Moment hierarchy for a compass–Γ-type model on the three-dimensional Lieb lattice, K = −1, Γ = −0.3

Spins 1/2 with Pauli matrices σ = (X, Y, Z) sit on the infinite three-dimensional Lieb lattice (a simple cubic lattice with an extra site on every bond). Its 3D cell has four sites (A, B1 to B3), and B1(0,0,−1) is B1 shifted by (0,0,−1) cells. Each cell's six bonds are equivalent, with K = −1: x-bonds A–B1(0,0,−1), A–B2(1,0,0), A–B3; y-bonds A–B1, A–B2, A–B3(0,1,0).
H = Σ K σᵞᵢσᵞⱼ + Γ Σ (σᵅᵢσᵝⱼ + σᵝᵢσᵅⱼ) counts each bond once, with Γ = −0.3. Here γ is the bond's own axis, and α and β are the other two. Bound the ground-state energy per site, e.

Bounds and proved ranges are rounded outwards (lower ends down, upper ends up). Gaps and percentages come from the printed numbers.

Let k be the mean of ⟨σᵞσᵞ⟩ over the bonds and g that of ⟨σᵅσᵝ + σᵝσᵅ⟩ over the bonds. Then e = −1.5 k − 0.45 g. A symmetry that permutes the bonds' axes permutes X, Y and Z with them, by a rotation that includes time reversal if the permutation is odd. One bond is diagonal in Bell states, with levels 1, 1, −0.4, −1.6. Term by term, e ≥ −(3/2) × 1.6 = −2.4000.

Any state bounds e from above. These repeat a unit along the given cell vectors, perhaps with commuting or disjoint gates on top, so that interval arithmetic can evaluate them on the infinite lattice.
optimized unit | repeated by | e ≤
four unentangled spins | (1,0,0) (0,1,0) (0,0,1) | −0.8668
four spins with 6 commuting gates exp(−iθSᶻSᶻ), one a bond, in local axes | (1,0,0) (0,1,0) (0,0,1) | −0.9912
one 16-site cluster | (1,0,1) (1,0,−1) (0,2,0) | −1.0119
one 16-site cluster joined by three 4-site gates | (1,0,1) (1,0,−1) (0,2,0) | −1.0705

The matrix ⟨P†Q⟩ over any list of operators is positive semidefinite in every state. A ground state averaged over symmetries keeps its energy, so entries can be equated under translations and 12 point operations, and many vanish or coincide by spin symmetries and time reversal. Optimizing over the remaining entries, or moments, is a semidefinite program, whose dual certificate is verified in interval arithmetic. Lists are centred on A and B1, with 1 included, and reach is the sum of an operator's sites' distances from the centre, in bonds. For example, with A, B3, B1, B1(0,0,−1) as sites 0 to 3, the matrix's real part includes
P \ Q | X₀ | X₁ | X₃ | iZ₀Z₁ | iZ₀Z₃
X₀ | 1 | k | k | ⟨Y₀Z₁⟩ | ⟨Y₀Z₁⟩
X₁ | k | 1 | ⟨X₁X₃⟩ | ⟨Z₀Y₁⟩ | 0
X₃ | k | ⟨X₁X₃⟩ | 1 | 0 | ⟨Z₀Y₁⟩
iZ₀Z₁ | ⟨Y₀Z₁⟩ | ⟨Z₀Y₁⟩ | 0 | 1 | ⟨Z₁Z₃⟩
iZ₀Z₃ | ⟨Y₀Z₁⟩ | 0 | ⟨Z₀Y₁⟩ | ⟨Z₁Z₃⟩ | 1

rung | operators added (how many at each centre) | moments | e ≥ | relative gap to −1.0705 | uncertified k, g | seconds
1 | X, Y, Z to reach 1 (21+9); H's own bond strings to reach 1 (18+6) | 12 | −1.2571 | 17% | 0.61, 0.77 | <0.1
2 | X, Y, Z to reach 2 (39+39); H's own bond strings to reach 3 (36+36) | 159 | −1.2571 | 17% | 0.61, 0.77 | <0.1
3 | other Pauli strings on bonds to reach 3 (72+72) | 301 | −1.1940 | 12% | 0.55, 0.83 | 0.1
4 | products of spins two steps apart to reach 2 (189+99) | 948 | −1.1243 | 5.0% | 0.54, 0.69 | 1
5 | three-spin products to reach 3 (567+297) | 948 | −1.1158 | 4.2% | 0.54, 0.69 | 2
6 | X, Y, Z to reach 4 (183+207); H's own bond strings to reach 7 (216+216); other Pauli strings on bonds to reach 5 (252+132) | 6951 | −1.1032 | 3.1% | 0.52, 0.71 | 100
Three-spin products live on connected triples.

Starting from rung 5's −1.1158, each group of operators is either dropped or extended by one shell, and the extensions' gains were used to choose rung 6:
operators | e ≥ if dropped | next reach (how many) | moments | e ≥ if extended
X, Y, Z | −1.1158 | 3 (129+69) | 2077 | −1.1107
H's own bond strings | −1.1158 | 5 (126+66) | 1743 | −1.1144
other Pauli strings on bonds | −1.1158 | 5 (252+132) | 1980 | −1.1097
products of spins two steps apart | −1.1256 | not run | – | –
three-spin products | −1.1243 | not run | – | –
Dropping products of spins two steps apart costs most, 0.0098 or 22% of that rung's gap. Of the extensions that were run, that of other Pauli strings on bonds gains most, 0.0061 or 13% of that rung's gap. Adding other Pauli strings on bonds gained 0.0631 at first, but none of that is lost by dropping them now.

Rung 6 raises the −2.4000 found by hand to −1.1032, with a separate certificate that isn't printed. So −1.1032 ≤ e ≤ −1.0705, which is 0.2037 to 0.2364 below the unentangled state's −0.8668. Diagonalizing 16 sites with periods (1,1,−1) (1,−1,1) (0,1,1) gives an uncertified −1.0750. Minimizing and maximizing a mean under rung 5 and e ≤ −1.0705 bounds it too.
symmetry-averaged mean | rung 6, uncertified | best trial state | proved range
k | 0.524 | 0.489 | 0.460 to 0.578
g | 0.706 | 0.749 | 0.453 to 0.843

At other values of Γ, rung 5 and a state with commuting gates, its repeating unit and angles chosen afresh for each row, give these bounds, beside the rung's uncertified means:
Γ | e ≥ | e ≤ | relative gap | k | g
−0.9 | −1.8297 | −1.7053 | 7.3% | 0.45 | 0.86
−0.7 | −1.5776 | −1.4630 | 7.8% | 0.48 | 0.82
−0.5 | −1.3373 | −1.2233 | 9.3% | 0.50 | 0.78
−0.1 | −0.9347 | −0.8596 | 8.7% | 0.58 | 0.44
0.1 | −0.9347 | −0.8596 | 8.7% | 0.58 | −0.44
0.5 | −1.3373 | −1.2233 | 9.3% | 0.50 | −0.78